Covering a molecule with small reduced density matrices: 10 electrons in 8 orbitals of the triplet [C]=C1N=N1

The triplet C₂N₂ (SMILES [C]=C1N=N1, with its heavy atoms numbered from the left). It lies in the yz plane. Bond lengths in Å: C1–C2 1.32; C2–N3, C2–N4 1.37; N3–N4 1.33. We keep 10 electrons in 8 atom-centred combinations of ROHF/6-31G* orbitals of the triplet, and freeze the other 16. They are 1 = sp(N3), 2 = sp(N4), 3 = px(C2), 4 = px(N3), 5 = px(N4), 6 = sp(C1), 7 = px(C1), 8 = py(C1).

H = Σ h_pq E_pq + ½ Σ (pq|rs)(E_pq E_rs − δ_qr E_ps), where E_pq = a_p†a_q + b_p†b_q, and a and b annihilate up and down electrons. Our bounds are for this finite model, defined by these rounded integrals, with h_pq = h_qp, (pq|rs) = (qp|rs) = (rs|pq) and all others zero. Repulsion integrals under 3 were replaced by their mean field. All energies are in millihartree.
h11 = −3720, h22 = −3720, h33 = −3212, h44 = −3603, h55 = −3603, h66 = −2984, h77 = −2921, h88 = −3034, h12 = 10, h16 = −1, h18 = −44, h26 = −1, h28 = 44, h34 = −113, h35 = −113, h37 = −102, h45 = −79
(11|11) = 783, (11|22) = 276, (11|33) = 288, (11|44) = 662, (11|55) = 310, (11|66) = 161, (11|77) = 180, (11|88) = 211, (22|22) = 783, (22|33) = 288, (22|44) = 310, (22|55) = 662, (22|66) = 161, (22|77) = 180, (22|88) = 211, (33|33) = 645, (33|44) = 337, (33|55) = 337, (33|66) = 288, (33|77) = 347, (33|88) = 350, (44|44) = 732, (44|55) = 360, (44|66) = 174, (44|77) = 198, (44|88) = 231, (55|55) = 732, (55|66) = 174, (55|77) = 198, (55|88) = 231, (66|66) = 631, (66|77) = 550, (66|88) = 491, (77|77) = 613, (77|88) = 500, (88|88) = 511
(14|14) = 101, (18|18) = 4, (25|25) = 101, (28|28) = 4, (34|34) = 4, (35|35) = 4, (36|36) = 4, (37|37) = 7, (45|45) = 5, (48|48) = 3, (58|58) = 3, (67|67) = 89, (68|68) = 71, (78|78) = 27
(11|12) = −6, (11|18) = −11, (11|34) = −7, (11|35) = 5, (11|37) = −6, (11|45) = −17, (11|47) = 9, (11|57) = −3, (11|68) = −3, (22|12) = −6, (22|28) = 11, (22|34) = 5, (22|35) = −7, (22|37) = −6, (22|45) = −17, (22|47) = −3, (22|57) = 9, (22|68) = 3, (33|12) = 3, (33|18) = 10, (33|28) = −10, (33|34) = −4, (33|35) = −4, (33|37) = −10, (33|45) = 5, (33|47) = −3, (33|57) = −3, (44|12) = −5, (44|35) = 7, (44|37) = −8, (44|45) = −9, (44|47) = 9, (44|57) = −3, (44|68) = −3, (55|12) = −5, (55|34) = 7, (55|37) = −8, (55|45) = −9, (55|47) = −3, (55|57) = 9, (55|68) = 3, (66|18) = 4, (66|28) = −4, (66|34) = −6, (66|35) = −6, (66|37) = −15, (66|47) = 7, (66|57) = 7, (77|18) = 6, (77|28) = −6, (77|34) = −8, (77|35) = −8, (77|37) = −5, (77|47) = 5, (77|57) = 5, (88|18) = 6, (88|28) = −6, (88|34) = −6, (88|35) = −6, (88|37) = −3, (88|47) = 4, (88|57) = 4
(13|14) = −6, (14|15) = −8, (14|17) = 3, (14|24) = −5, (14|25) = 9, (14|48) = 7, (15|25) = −5, (23|25) = −6, (24|25) = −8, (25|27) = 3, (25|58) = −7, (36|67) = −11, (46|67) = 3, (56|67) = 3

We want to raise a lower bound on the energy E of the lowest triplet by treating small clusters of orbitals exactly. Which clusters should they be, and how much does it matter that they agree where they overlap? The variational 2-RDM (two-electron reduced density matrix) lower bound, or bootstrap, is a semidefinite program. Its unknowns are the one- and two-body moments (expectation values), and it minimizes ⟨H⟩ under conditions that the true state meets. The moments that it finds, the minimizer, need not be those of any state. They can be taken real, and averaged over spin rotations and the changes of orbitals' signs that leave H unchanged. For an open shell, averaging over rotations makes the program smaller but the bound weaker. We start with the sum rules ⟨N⟩ = 10, ⟨E_pq N⟩ = 10⟨E_pq⟩ and ⟨S²⟩ = 2, and with ⟨O†O⟩ ≥ 0 for every O that removes two electrons (the P condition), adds two (Q) or moves one (G). At each step we try several further conditions, and keep the cheapest that gains at least three quarters as much as the best.

For orbital 1, say, α1 = a1†a1, β1 = b1†b1, α1′ = 1 − α1, n1 = E11, m1 = 2 − n1, q1 = n1 − 1, S1 is its spin, and z1 and s1 project on zero and single occupation. A configuration lists the number of electrons in each orbital. The upper bound comes from a trial state, here the lowest triplet eigenvector, at −20407.630. Its main configurations, with their weights rounded down, are 22111201 31.0%, 22011211 20.6%, 22110211 8.0%, 22101211 8.0%, 22120201 5.3%, 22102201 5.3%. Numbers are computed in floating point unless they are called proved. Proved bounds are rounded outwards. Unproved energies and gains can be off by 1 in their last digit, as we round them so that they add up. Working uses the printed numbers, an expectation value given without working uses the unrounded moments, and a 0 may be a small number rounded.

Step 1. P, Q and G give −20436.473, which leaves a gap of 28.843. We show a few of the moments, rounded, in units of 10⁻³. We mostly pick ones that differ a lot from the trial state's, or that a test below depends on.
moment | meaning | trial state | minimizer
q7 | excess electrons in px(C1) | −512 | −261
q8 | excess electrons in py(C1) | 6 | −250
s8 | py(C1) singly occupied | 994 | 731
m6q8 | holes in sp(C1) times excess electrons in py(C1) | 0 | 81
S3·S7 | spin correlation of px(C2) and px(C1) | −29 | −223
E73 | an electron from px(C2) to px(C1) | 483 | 587
E86² | a pair from sp(C1) to py(C1) | 0 | −107
Against the trial state, the minimizer changes the terms of H that move no electrons by −8.97. Among the others, it saves most on moving an electron from px(C2) to px(C1) (−36.28).

Erdahl's T1 condition is ⟨O†O + OO†⟩ ≥ 0 for any sum O of products of three annihilators. The three-body terms cancel. T2 is like T1, but for products of a creator followed by two annihilators. The negative eigenvalues of the whole T1 matrix, over spin orbitals, add up to −804 in those units, with most weight on products of the orbitals 688 (9%), 457 (7%), 678 (7%) and 367 (4%). Those of T2 add up to −2605, led by 8†45 (2%), 8†37 (2%), 7†45 (2%) and 3†67 (2%).

To find the numbered tests, we scan thousands of simple inequalities at the minimizer, and pick a few that it breaks, favouring short ones with a large estimated gain.

(1) X = α8 + β8 − α6′ takes integer values, so X(X − 1) ≥ 0.
⟨½X(X − 1)⟩ = ⟨α6′ − α6′α8 − α6′β8 + α8β8⟩ = 79 − 53 − 66 + 10 = −30, which is impossible. The trial state gives 6.2.

(2) X = m6 − q8, or 3 less the electrons in sp(C1) and py(C1), takes integer values, so X² ≥ X.
⟨X⟩ = ⟨m6 − q8⟩ = 158 − (−250) = 408
⟨X²⟩ = ⟨1 + m6 + 2 z6 − s8 − 2 m6q8⟩ = 1000 + 158 + 2(29) − 731 − 2(81) = 323
⟨½X(X − 1)⟩ = ½(323) − ½(408) = −42.5, which is impossible. The trial state gives 16.8.

We can ask that a few orbitals have a positive reduced density matrix, with only the electron numbers and spins that the other orbitals can complete. Its higher moments are new unknowns, shared with any other condition on those orbitals.
A condition's cost is its number of Lagrange multipliers: one for an equation or inequality, and r(r + 1)/2 for each spin block with r rows, which makes 6304 for P, Q and G. Its least eigenvalue is that of its matrix at the current minimizer, in the moments' units, with a row for each distinct product of operators. Its gain is the rise in the bound when we add it and solve again. A density matrix has a row for each allowed state. Higher moments are chosen to make the least eigenvalue as large as possible, even where kept conditions share them.
We rank the small sets of orbitals by an estimate of their gain, and try the leading ones and a few others. Once we have kept two sets of four orbitals, we rank only sets of three, and try a set of four only if a test points to it or it was a runner-up in the last step.
condition | cost | least eigenvalue | gain
density matrix of {6,8} | 15 | −7.8 | 2.270
density matrix of {2,3,6} | 104 | 0 | 0.000
density matrix of {3,4,5} | 104 | −0.81 | 2.620
density matrix of {4,5,6} | 104 | −2.5 | 1.171
density matrix of {4,5,8} | 104 | −3.7 | 1.582
density matrix of {3,4,5,7} | 879 | −0.97 | 13.153
density matrix of {3,4,5,8} | 879 | −0.98 | 6.695
We keep the density matrix of {3,4,5,7}, and the gap falls to 15.690.

T2′ extends T2 by letting each of its two squares add its own single annihilators, on any of the same orbitals, to O. Braces limit O to some orbitals. Doublet or quartet limits O to that spin. An independent density matrix keeps its higher moments to itself, which matters only if it has two or more orbitals in common with another. Three-positivity is ⟨O†O⟩ ≥ 0 for every O with terms of degree one and three, with the three-body moments as new unknowns.
How much of that density matrix was needed? Each of these follows from it, and is tried in its place.
condition | cost | least eigenvalue | gain | part of its gain
T1 on {3,4,5,7} | 220 | −31 | 6.157 | 47%
quartet T2 on {3,4,5,7} | 300 | −16 | 2.017 | 15%
density matrices of {3,4,5}, {3,4,7}, {3,5,7} and {4,5,7} | 416 | −2.9 | 5.636 | 43%
independent density matrices of {3,4,5}, {3,4,7}, {3,5,7} and {4,5,7} | 416 | – | 5.323 | 40%
T2′ on {3,4,5,7} | 2928 | −45 | 8.917 | 68%
T1 on {3,4,5,7} plus T2′ on {3,4,5,7} | 3148 | – | 10.389 | 79%
three-positivity on {3,4,5,7} | 5732 | −28 | 12.384 | 94%

Step 2.
moment | meaning | trial state | minimizer
q8 | excess electrons in py(C1) | 6 | −194
s8 | py(C1) singly occupied | 994 | 788
m6q8 | holes in sp(C1) times excess electrons in py(C1) | 0 | 48
S3·S7 | spin correlation of px(C2) and px(C1) | −29 | −177
E73 | an electron from px(C2) to px(C1) | 483 | 571

(3) X = α8 + β8 − β1′ − β2′ − α6′ takes integer values, so X(X − 1) ≥ 0.
⟨½X(X − 1)⟩ = ⟨β1′ + β2′ + α6′ + β1′β2′ + β1′α6′ − β1′α8 − β1′β8 + β2′α6′ − β2′α8 − β2′β8 − α6′α8 − α6′β8 + α8β8⟩ = 12 + 12 + 60 + 2 + 3 − 9 − 9 + 3 − 9 − 9 − 36 − 48 + 9 = −19, which is impossible. The trial state gives 3.2.

(4) This tests the spins and occupations of sp(C1), px(C1) and py(C1) with the T1 operators u = a6a7b8 and v = a6b7a8, writing (u,v) for ⟨u†v + vu†⟩.
(u,u) = ⟨α6α7β8 + α6′α7′β8′⟩ = ⟨α6′ − α6′α7 − α6′β8 + α7β8⟩ = 60 − 34 − 48 + 83 = 61
(v,v) = ⟨α6β7α8 + α6′β7′α8′⟩ = ⟨α6′ − α6′β7 − α6′α8 + β7α8⟩ = 60 − 47 − 36 + 83 = 60
(u,v) = ⟨−a7†b8†b7a8⟩ = 79
For O = u − v, (O,O) = 61 + 60 − 2(79) = −37, which is impossible. The trial state gives 6.5.

condition | cost | least eigenvalue | gain if independent | gain
density matrix of {6,8} | 15 | −3.7 | – | 0.831
density matrix of {1,5,6} | 104 | −0.60 | – | 0.089
density matrix of {3,7,8} | 104 | −2.0 | 1.165 | 1.352
density matrix of {4,5,6} | 104 | −1.5 | 0.410 | 0.414
density matrix of {4,5,8} | 104 | −2.3 | 1.283 | 1.339
density matrix of {6,7,8} | 104 | −1.3 | – | 2.977
density matrix of {1,2,6,8} | 879 | −0.41 | – | 2.423
density matrix of {3,4,5,8} | 879 | −0.72 | 2.717 | 2.938
density matrix of {4,5,7,8} | 879 | −0.84 | 3.118 | 4.031
We keep the density matrix of {4,5,7,8}, and the gap falls to 11.659.

Step 3. The unit is now 10⁻⁴.
moment | meaning | trial state | minimizer
s8 | py(C1) singly occupied | 9937 | 8750
z6 | sp(C1) empty | 107 | 229
S3·S7 | spin correlation of px(C2) and px(C1) | −292 | −1216
S6·S8 | spin correlation of sp(C1) and py(C1) | 0 | 113
E73 | an electron from px(C2) to px(C1) | 4829 | 5255

The negative eigenvalues of T1 add up to −2423, led by 688 (13%), 367 (10%), 678 (7%) and 388 (6%). Those of T2 add up to −7238, led by 6†68 (3%), 8†37 (3%), 3†88 (3%) and 3†67 (2%).

(5) The spin of py(C1) can couple to sp(C1) only while that holds one electron, and S6·S8 is −¾ in a singlet and ¼ in a triplet. So S6·S8 ≤ ¼ s6.
⟨¼ s6 − S6·S8⟩ = ¼(304) − 113 = −37, which is impossible. The trial state gives 0.1.

condition | cost | least eigenvalue | gain if independent | gain
density matrix of {6,8} | 15 | −18 | – | 0.584
density matrix of {1,6,8} | 104 | −7.2 | – | 1.057
density matrix of {2,5,6} | 104 | −5.5 | – | 0.085
density matrix of {2,6,8} | 104 | −7.2 | – | 1.057
density matrix of {3,7,8} | 104 | −6.1 | 0.185 | 0.656
density matrix of {4,5,6} | 104 | −9.3 | 0.230 | 0.230
We keep the density matrix of {1,6,8}, and the gap falls to 10.602.

In one more step we solve with 5 conditions, but the one that we would keep narrows the gap by only 2%. We stop without it.

These three additions cost 1862. Leaving out each addition in turn would lose 11.547, 3.567 and 1.057. For comparison, P, Q and G would leave 13.047 with all of T1 at a cost of 15792, or 4.539 with all of T2′ at a cost of 164856.

For the member of the multiplet with Sz = S, which S₊ annihilates, instead of the average over rotations, P, Q and G alone would cost 18200 and leave an energy gap of 6.824.

For the conditions that we kept, the Lagrange multipliers write H as a constant plus terms with nonnegative expectation values (a sum-of-squares certificate, too long to print). Rounding them and the trial state, checking in exact arithmetic and rounding the result outwards proves −20418.232 ≤ E ≤ −20407.629.
Evaluating the certificate in the trial state shows where the remaining gap is, rounded so as to add up: 0.752 in P, 2.439 in Q, 4.646 in G, 1.610 in the density matrix of {3,4,5,7}, 0.836 in the density matrix of {4,5,7,8} and 0.319 in the density matrix of {1,6,8}.